Eight spin-½ bosons on Haldane's sphere at 2l = 4 with softened Coulomb repulsion, total spin 1

N = 8 spin-½ bosons share the 5 orbitals of one Landau level on a sphere, a finite shell with l = 2. That is the value 2l = (3/4) N − 2 of the non-Abelian singlet ν = 4/3 state. With n_m the number of pairs of angular momentum 2l − m (spin triplets for even m, singlets otherwise), and Haldane's pseudopotentials V_m as coefficients,
H = 0.301 n₀ + 0.2796 n₁ + 0.2656 n₂ + 0.2572 n₃ + 0.2532 n₄.
These are the rounded values for 1/√(r² + 9) (in units of e²/εℓ) in the n = 0 Landau level, with r the chord in magnetic lengths ℓ and radius √2. There is no neutralizing background. Bound the lowest energy E with total spin S = 1.

Bounds are rounded outwards (lower ones down, upper ones up), and the certificate's constant down. Gaps come from the printed numbers, and the shares of the excess are rounded to sum to 100%.

The 5 numbers n_m ≥ 0 sum to 28, of which S(S + 1)/2 + 3N(N − 2)/8 = 19 are triplets. Spread evenly over the pair states they give 7.8902, the mean energy of all 1,260 states with S = S_z = 1. The best S = 1 vector in 344 occupation states (30 ms) gives E ≤ 7.7447. Gaps to the upper bound are given as shares of the 0.1455 gained below that mean.

Minimizing ⟨H⟩ over mean n_m, under conditions that every state obeys, bounds E from below. The rank-k density multipole has the square G_k = 8 + 2 Σ R_k(m) n_m ≥ 0, where the 6j symbol in R_k(m) = 5(−1)^m{2 2 4−m; 2 2 k} makes it a polynomial in x = (4 − m)(5 − m)/12 − 1: R₁ = x, R₂ = (12 x² + x − 4)/7. The spin density gives G′_k = 24 + 2 (Σ_triplet − 3 Σ_singlet) R_k n_m ≥ 0.
With G₁ alone, the minimum 7.7296 has n₀ = 33/7, n₁ = 9 and n₂ = 100/7, where R₁ ≈ 0.667, 0, −0.500 and G₁ = 0.
With G₁ and G₂ alone, the minimum 7.7352 has n₀ = 39/7, n₁ = 9, n₂ = 80/7 and n₄ = 2, where R₂ ≈ 0.286, −0.571, −0.214, 1.000 and G₁ = G₂ = 0.
Each row gives the bound, and the multipole that its minimum violates most (relative to its constant term), both from unrounded n_m.
conditions | E ≥ | gap | worst multipole | time
G_k, k ≤ 1 | 7.7296 | 10% | G₂ = −5.7 | <1 ms
G_k, k ≤ 2 | 7.7352 | 6.5% | all ≥ 0 | <1 ms
all G_k, G′_k | 7.7352 | 6.5% | all ≥ 0 | <1 ms
Onsager's choice, subtracting the potential's own multipole expansion, gives 7.7343 (gap 7.1%).

A rounded certificate for the full linear program subtracts
0.01476 G₁ + 0.00097 G₂ + 0.00006 (triplets − 19)
from H, leaving the constant −0.124700 and pair energies ≥ 0.280705. So E ≥ 28·0.280705 − 0.124700 ≥ 7.7350. The best trial state's excess of 0.0097 over that sits, by unrounded values, in G₁ (51%), G₂ (44%) and n₃ (3%), with the other 2% in smaller terms. The unrounded certificate, which isn't printed, proves the stronger 7.7352.

In all, 7.7352 ≤ E ≤ 7.7447, with the lower bound from the unrounded certificate.

The mean n_m at each optimum, and the structure factor from all the unrounded n_m (uncertified):
m | x | spread evenly | linear program | best trial
0 | 0.67 | 11.40 | 5.57 | 7.03
1 | 0 | 6.30 | 9.00 | 6.62
2 | −0.50 | 6.33 | 11.43 | 10.87
3 | −0.83 | 2.70 | 0 | 2.38
4 | −1.00 | 1.27 | 2.00 | 1.10
G_k/8 for k = 1, …, 4, linear program: 0, 0, 1.43, 2.17.
Best trial: 0.04, 0.55, 1.81, 1.55.

The same conditions, spin by spin:
S | E ≥ | E ≤
0 | 7.7351 | 7.7375
1 | 7.7352 | 7.7447
2 | 7.7353 | 7.7420
3 | 7.7355 | 7.7406
4 | 7.7402 | 7.7497
The ground state must have S ≤ 3. A Zeeman term −B S_z forces S = 4 when B > 0.0142, and can't when 0 ≤ B < 0.0006.